Certifying the spin gap of a C₁₂H₁₀ non-Kekulé diradical with two pentagons in the Hubbard model

The molecule is C₁₂H₁₀, with the SMILES [CH2]C(=C)C1=CC2=CC=CC2=C1[CH2]. Its 12 carbons, numbered in that order, have one π orbital each, and the 13 bonds are 1–2–3, 4–5–…–12, 2–4, 4–11 and 6–10. The Hamiltonian is H = −t Σ hᵢⱼ + U Σ nᵢ↑nᵢ↓, where hᵢⱼ = Σσ (c†ᵢσ cⱼσ + h.c.) hops along a bond. Here t = 1 and U = 3, so energies are in units of t.

For 12 π electrons in this finite lattice model, E(S) is the lowest energy with total spin S. Which spin lies lowest, and by how much?

Bounds are rounded outwards (lower ones down, upper ones up). Gaps and ratios come from the rounded numbers.

The Hückel levels are −2.464, −1.848, −1.323, −1.086, −0.483, −0.317, 0, 0.450, 1.227, 1.639, 2.025 and 2.181, so 12 free electrons close a shell below a gap of 0.317. Atom by atom, the frontier orbitals are (0.22, 0.07, 0.22, −0.42, −0.33, 0.32, 0.35, −0.21, −0.42, 0.08, 0.12, 0.39) at −0.317 and (0.71, 0, −0.71, 0, 0, 0, 0, 0, 0, 0, 0, 0) at 0. The odd ring on atoms 6, 7, 8, 9 and 10 puts the graph outside Lieb's theorem. The table has the first four of the seven possible spins.

S | multiplets | free electrons | E(S) ≤ (Lanczos vector)
0 | 226,512 | −15.04 | −8.019
1 | 382,239 | −14.73 | −8.138
2 | 196,625 | −13.79 | −7.689
3 | 44,044 | −11.48 | −6.289

The trial states suggest Δ = E(0) − E(1) ≈ 0.119, but a positive lower bound on Δ needs a lower bound on E(0) above −8.138. We minimize ⟨H⟩ over moments for which ⟨A†B⟩ is a positive semidefinite matrix, and verify the dual solution in interval arithmetic. The sector enters as ⟨A†Z⟩ = 0 for Z = Σnᵢ − 12 and the total Sᶻ − S and S⁺, which annihilate a multiplet's top state. Moments are averaged over the symmetry (1↔3). Rung 0 draws A and B from 1, cᵢσ, nᵢ, nᵢ↑nᵢ↓, cᵢ↑cᵢ↓ and the spins Sᵢ, and each later rung adds a family, all together with adjoints, spin-rotated images and i ↔ j.

rung | added | moments | seconds | E(0) ≥ | E(1) ≥ | Δ ≥ | Δ ≤
0 | – | 413 and 758 | 1.1 | −14.618 | −14.616 | −6.480 | 6.597
1 | nᵢ↓cᵢ↑ on the 12 atoms | 580 and 1092 | 1.8 | −9.421 | −9.167 | −1.283 | 1.148
2 | Sᶻᵢcⱼ↑ + S⁻ᵢcⱼ↓ on the 13 bonds | 1266 and 2516 | 14 | −8.720 | −8.617 | −0.582 | 0.598
3 | c†ᵢσ cⱼσ′ and cᵢσ cⱼσ′ on the 13 bonds | 1997 and 4472 | 57 | −8.670 | −8.589 | −0.532 | 0.570

No rung proves Δ > 0: the last leaves 0.651 between the bounds on E(0), which is 5.5 times the expected gap. The differences of each rung's two lower bounds, −0.254, −0.103 and −0.081 from rung 1 on, are only estimates, and rungs 1, 2 and 3 have the sign opposite to the trial states'.

Fixing Sᶻ = 0 alone could never prove this order, since the triplet has such a component too. At rung 1 the bound with no condition on the spin is −9.421, against −9.421 for S = 0.

Some uncertified moments at rung 3, beside the symmetry-averaged trial states', are:

moment | S = 0, optimum | S = 0, trial | S = 1, optimum | S = 1, trial
⟨Sᶻ₁⟩ | 0.000 | 0.000 | 0.294 | 0.346
⟨Sᶻ₂⟩ | 0.000 | 0.000 | −0.077 | −0.118
⟨Sᶻ₄⟩ | 0.000 | 0.000 | 0.102 | 0.199
⟨Sᶻ₅⟩ | 0.000 | 0.000 | 0.008 | −0.086
⟨Sᶻ₆⟩ | 0.000 | 0.000 | 0.053 | 0.160
⟨Sᶻ₇⟩ | 0.000 | 0.000 | 0.052 | −0.070
⟨Sᶻ₈⟩ | 0.000 | 0.000 | 0.053 | 0.128
⟨Sᶻ₉⟩ | 0.000 | 0.000 | 0.052 | 0.007
⟨h₁₂⟩ | 1.058 | 1.100 | 1.059 | 1.064
⟨h₂₄⟩ | 0.835 | 0.684 | 0.828 | 0.801
⟨h₄₅⟩ | 1.111 | 1.310 | 1.065 | 1.014
⟨h₄,₁₁⟩ | 0.786 | 0.639 | 0.800 | 0.742
⟨h₅₆⟩ | 1.013 | 0.782 | 1.031 | 1.156
⟨h₆₇⟩ | 0.936 | 1.243 | 0.927 | 0.834
⟨h₆,₁₀⟩ | 0.864 | 0.755 | 0.842 | 0.606
⟨h₇₈⟩ | 1.122 | 0.653 | 1.124 | 1.307
electrons per orbital at −0.483 | 1.466 | 1.037 | 1.442 | 1.540
electrons per orbital at −0.317 | 1.278 | 1.648 | 1.219 | 1.155
electrons per orbital at 0.000 | 0.957 | 1.000 | 0.988 | 1.000
electrons per orbital at 0.450 | 0.310 | 0.359 | 0.375 | 0.344

For other values of U the first rungs give these lower bounds on Δ.

U | E(1) ≤ | E(0) ≤ | difference | rung 1 | rung 2
1 | −12.092 | −12.115 | −0.023 | −0.462 | −0.221
2 | −9.890 | −9.770 | 0.120 | −0.913 | −0.414
4 | −6.797 | −6.700 | 0.097 | −1.503 | −0.668
8 | −3.894 | −3.837 | 0.057 | −1.546 | −0.603
16 | −2.028 | −1.997 | 0.031 | −1.047 | −0.344